Bazley's bounds for two particles on a 3-sphere, with Rydberg-dressed repulsion

Two spin-½ fermions on the surface of a 3-sphere in ℝ⁴ have H = −½(∇₁² + ∇₂²) + V, with V = 80/(1 + r⁶) along the chord r, for unit radius. E is the lowest level of symmetry ¹Fᵉ, whose states are functions of r times (ζ₁z₂ − ζ₂z₁)(ζ₁² − ζ₂²), with ζ = x + iy.

Bounds are rounded outwards (lower ones down, upper ones up). Gaps come from the printed numbers.

Write the state as f(r) times the free state with orbital momenta 1 and 3. On f, H = 9 + K + V, and means ⟨…⟩ have the weight r⁶(4 − r²)^(5/2) on [0, 2]. Here Krᵏ = ¼k(k + 12) rᵏ − k(k + 5) rᵏ⁻², so Kr² = −14 + 7r². ⟨Krᵏ⟩ = 0 gives ⟨r²⟩ = 2, ⟨r⁴⟩ = 9/2, ⟨r⁶⟩ = 11, ⟨r⁸⟩ = 143/5 and ⟨r¹⁰⟩ = 78.

K has eigenfunctions f₀ = 1 and f₁ = 1 − (1/2)r², at 0 and 7, and ⟨f₁²⟩ = ⟨1 − r² + (1/4)r⁴⟩ = 1 − 2 + 9/8 = 1/8. If P projects on the first n, Schwarz's inequality gives Bazley's V ≥ P(PV⁻¹P)⁻¹P. K plus this smaller operator is an n × n matrix with all other levels untouched, so its levels are lower bounds. V⁻¹ = (1 + r⁶)/80 needs
⟨f₀|1 + r⁶|f₀⟩ = ⟨1 + r⁶⟩ = 1 + 11 = 12
⟨f₀|1 + r⁶|f₁⟩ = ⟨1 − (1/2)r² + r⁶ − (1/2)r⁸⟩ = 1 − 1 + 11 − 143/10 = −33/10
⟨f₁|1 + r⁶|f₁⟩ = ⟨1 − r² + (1/4)r⁴ + r⁶ − r⁸ + (1/4)r¹⁰⟩ = 81/40.
Normalized, V⁻¹ ≈ [[0.1500, −0.1167], [−0.1167, 0.2025]], which is inverted before rounding.
n = 1 gives the level 80/12 ≈ 6.667 < 7, so E − 9 ≥ 6.666.
For n = 2, inverting and adding K gives [[12.0805, 6.9603], [6.9603, 15.9485]], with lowest eigenvalue 14.0145 − √(1.934² + 6.9603²) ≈ 6.791 < 16, so E − 9 ≥ 6.790.

Rayleigh–Ritz in the same functions gives upper bounds. Here are the bounds on E − 9, with gaps relative to V's shift of this level, about 6.99.
n | lower | upper | gap
1 | 6.666 | 14.910 | 118%
2 | 6.790 | 7.344 | 7.9%
4 | 6.9908 | 6.9934 | 0.037%
8 | 6.992481 | 6.992502 | 0.00030%
16 | 6.9924960169 | 6.9924960198 | 4.1×10⁻⁸%
Altogether 15.9924960169 ≤ E ≤ 15.9924960198.